Critical couplings of the well 1/(1 + r²)³, from Birman–Schwinger traces

In the continuum in three dimensions, H = −∇² − g v(r) (ħ = 1, mass ½), with v(r) = 1/(1 + r²)³. Bound states with ℓ = 0 appear at couplings g₁ < g₂ < …. Bound the first two from the sums Tₙ = Σⱼ gⱼ⁻ⁿ, then repeat for ℓ = 1 and for ℓ = 2.

Bounds are rounded outwards (lower ones down, upper ones up). Percentages come from the printed numbers.

At zero energy the radial function is f, with f″ + 2f′/r = −g v f and f(0) = 1. It decays when the Jost function D(g) = f(∞) vanishes. Expanding f = Σ(−g)ⁿfₙ gives f₀ = 1 and fₙ₊₁(r) = ∫₀^r s v(s) [1 − s/r] fₙ(s) ds, and these nested integrals were enclosed with piecewise Taylor polynomials in 0.7 s. With D = Σ(−g)ⁿdₙ:

d₁ = ∫ r v dr = 1/4 = 0.25
d₂ ≈ 0.01508695, d₃ ≈ 0.0004044370, d₄ ≈ 6.117443×10⁻⁶, d₅ ≈ 5.941353×10⁻⁸

Decimals are shown rounded, and later steps use unrounded values. D is the determinant Π(1 − g/gⱼ) of a positive kernel, so T₁ = d₁, T₂ = d₁T₁ − 2d₂, and so on by Newton's identities:

T₂ ≈ 0.06250000 − 0.03017391 ≈ 0.03232609
T₃ ≈ 0.008081523 − 0.003771738 + 0.001213311 ≈ 0.005523096
T₄ ≈ 0.00138077397 − 0.00048770226 + 0.00010110924 − 0.00002446977 ≈ 0.0009697112
T₅ ≈ 0.0001709427

Positivity means Tₙ^(−1/n) < g₁ < Tₙ₋₁/Tₙ. By Bonferroni's inequalities, the first zero of D cut off at order n is a lower bound for odd n and an upper one for even n. A validated node count gives 5.668188 < g₁ < 5.668189, and brackets give each printed bound's relative error, from the middle of that interval.

n | Tₙ^(−1/n) | Tₙ₋₁/Tₙ | zero at order n
1 | 4.00 (29%) | none | 4.00 (29%)
2 | 5.56 (1.9%) | 7.74 (37%) | 6.75 (19%)
3 | 5.657 (0.20%) | 5.86 (3.4%) | 5.617 (0.90%)
4 | 5.6668 (0.024%) | 5.696 (0.49%) | 5.6712 (0.053%)
5 | 5.66800 (0.0033%) | 5.6728 (0.081%) | 5.66807 (0.0021%)

Four traces also define a 2×2 Ritz problem, (T₁ − gT₂)(T₃ − gT₄) = (T₂ − gT₃)², or g² − 75.84134g + 398.6269 = 0. Its roots G₁ ≈ 5.6817 and G₂ ≈ 70.160 give g₁ ≤ 5.682, 2.0 times closer than T₃/T₄, and g₂ ≤ 70.2. Taking G₂⁻⁴ ≈ 4.13×10⁻⁸ out of T₄ raises that trace's bound from 5.666819 to g₁ ≥ 5.666880, which removes 4.5% of its error. Taking G₁⁻² ≈ 0.030977 out of T₂ gives g₂ ≥ 27.2, which is 16% below the node count's g₂ ≈ 32.392.

For ℓ = 1, the kernel is [1 − (s/r)³]/3:
d₁ = ∫ r v dr/3 = 1/12 ≈ 0.08333333
d₂ ≈ 0.002632855, d₃ ≈ 0.00004453655, d₄ ≈ 4.714319×10⁻⁷
T₂ ≈ 0.006944444 − 0.005265711 ≈ 0.001678733
T₃ ≈ 0.000139894457 − 0.000219404623 + 0.000133609656 ≈ 0.00005409949
T₄ ≈ 4.5082908×10⁻⁶ − 4.4198627×10⁻⁶ + 3.7113793×10⁻⁶ − 1.8857277×10⁻⁶ ≈ 1.914080×10⁻⁶
Then g² − 239.7697g + 5899.799 = 0, so 26.88 ≤ g₁ ≤ 27.84 and, from T₂, 50.7 ≤ g₂ ≤ 212.

For ℓ = 2, the kernel is [1 − (s/r)⁵]/5:
d₁ = ∫ r v dr/5 = 1/20 = 0.05
d₂ ≈ 0.001057993, d₃ ≈ 0.00001289820, d₄ ≈ 1.036400×10⁻⁷
T₂ ≈ 0.002500000 − 0.002115986 ≈ 0.0003840140
T₃ ≈ 0.000019200699 − 0.000052899651 + 0.000038694585 ≈ 4.995633×10⁻⁶
T₄ ≈ 2.497816697×10⁻⁷ − 4.062841006×10⁻⁷ + 6.449097568×10⁻⁷ − 4.145601311×10⁻⁷ ≈ 7.384719×10⁻⁸
Then g² − 521.4479g + 30074.92 = 0, so 60.6 ≤ g₁ ≤ 66.1 and, from T₃, 86 ≤ g₂ ≤ 456.

In these two cases node counts give g₁ ≈ 27.053 and 61.892, and g₂ ≈ 69.394 and 119.83, so g₂/g₁ goes from 5.71 to 2.57 and 1.94. Bargmann's 1/T₁ now falls short of g₁ by 56% and 68%, and T₂^(−1/2) by 9.8% and 18%. These intervals don't order the second ℓ = 0 level and the first ℓ = 2 level, which the node count puts at g ≈ 32.392 and 61.892.